An electron and a repulsive charge in a narrow cone with a Neumann wall: Temple and Lehmann bounds

In effective atomic units, H = −½∇² + 1/r acts in the 3D continuum region r < 10, cos θ > √(3/5), with ∂ψ/∂r = 0 at r = 10 and ψ = 0 on the cone. Enclose E, the lowest level with the angular factor 5cos³θ − 3cos θ. Levels are counted within that sector.

Bounds, including intermediate ones, are rounded outwards (lower ones down, upper ones up). Gaps and percentages come from the printed numbers.

If E < ρ ≤ E₂, the second level, then (H − E)(H − ρ) ≥ 0. That gives Temple's E ≥ ⟨H⟩ − variance/(ρ − ⟨H⟩) whenever ⟨H⟩ < ρ. Since 1/r ≥ 0.1, and the second level without it is at least 0.3684, E₂ ≥ 0.4684. Rounding down, take ρ = 0.46.

The angular factor is an eigenfunction of the angular Laplacian with eigenvalue −12. Put r = 10x and write the radial function as r³ f(x). On 0 < x < 1,
  Hf = [−x f″ − 8f′ + 20f]/(200x).
The measure is x⁸ dx, and f needs f′(1) = −3f(1). The first three basis functions are
  f₁ = 4 − 3x,  Hf₁ = (13/25)/x − 3/10
  f₂ = 5x − 4x²,  Hf₂ = −(1/5)/x + 43/50 − (2/5)x
  f₃ = 6x² − 5x³,  Hf₃ = −27/50 + (27/20)x − ½x²
i, j | ⟨fᵢ, fⱼ⟩ | ⟨fᵢ, Hfⱼ⟩ | ⟨Hfᵢ, Hfⱼ⟩
1, 1 | 97/495 | 13/300 | 337/35000
1, 2 | 2/11 | 1979/49500 | 2761/315000
2, 2 | 73/429 | 373/9900 | 29159/3465000
1, 3 | 145/858 | 37/1000 | 221/27500
2, 3 | 29/182 | 277/7800 | 667/82500
3, 3 | 41/273 | 131/3850 | 2897/357500

Alone, f₁ has ⟨H⟩ = 429/1940 ≈ 0.221134 and variance 2.352e-4. Subtracting 2.352e-4/0.2389 ≈ 0.000985 gives E ≥ 0.220149.
The 2×2 secular equation 571875ε² − 435500ε + 68237 = 0 has roots 0.22058 and 0.54096 (rounded up), so E ≤ 0.22058. Lehmann's vector, which maximizes the Temple bound, is near
  f = 2f₁ + f₂ = 8 − x − 4x²,
  Hf = (21/25)/x + 13/50 − (2/5)x,
with ⟨H⟩ ≈ 0.220624 and variance 9.162e-5. Subtracting 9.162e-5/0.2394 ≈ 0.000383 gives E ≥ 0.220241.
The 3×3 secular equation ε³ − 1.716253ε² + 0.8456668ε − 0.1137407 ≈ 0 has roots 0.22048, 0.53943 and 0.95635 (rounded up), so E ≤ 0.22048. Lehmann's vector is near
  f = 7f₂ − 3f₃ = 35x − 46x² + 15x³,
  Hf = −(7/5)/x + 191/25 − (137/20)x + (3/2)x²,
with ⟨H⟩ ≈ 0.22048143 and variance 3.553e-6. Subtracting 3.553e-6/0.2395 ≈ 0.00001484 gives E ≥ 0.2204665.

More polynomials close the gap, which is given relative to Δ = E₂ − E ≈ 0.314:
functions | Ritz upper | Temple with Ritz's vector | Lehmann lower | gap/Δ | seconds
1 | 0.22114 | 0.22014 | 0.22014 | 0.0032 | 0.002
2 | 0.22058 | 0.22020 | 0.22024 | 0.0011 | 0.002
3 | 0.220479 | 0.220465 | 0.220467 | 3.8e-5 | 0.004
4 | 0.22047652 | 0.22047559 | 0.22047577 | 2.4e-6 | 0.004
6 | 0.22047643058 | 0.22047642993 | 0.22047643011 | 1.5e-9 | 0.008

The lower bound that each floor gives, with three functions (the last is min Hψ/ψ for a polynomial with one node):
floor | ρ | Lehmann
potential's minimum | 0.4684 | 0.2204682
local energy | 0.534 | 0.2204759
At ρ = 0.46, raising the lower bound from 0.220467 to 0.22047643011 closes 79% of the 3-function gap.

The sector's lowest level of H + g/r is concave in g, with slope ⟨1/r⟩. Local-energy bounds put it above 0.232212 at g = 0.1, above 0.208721 at g = −0.1 and below 0.220477 at g = 0. The two chords give 0.11735 ≤ ⟨1/r⟩ ≤ 0.11756.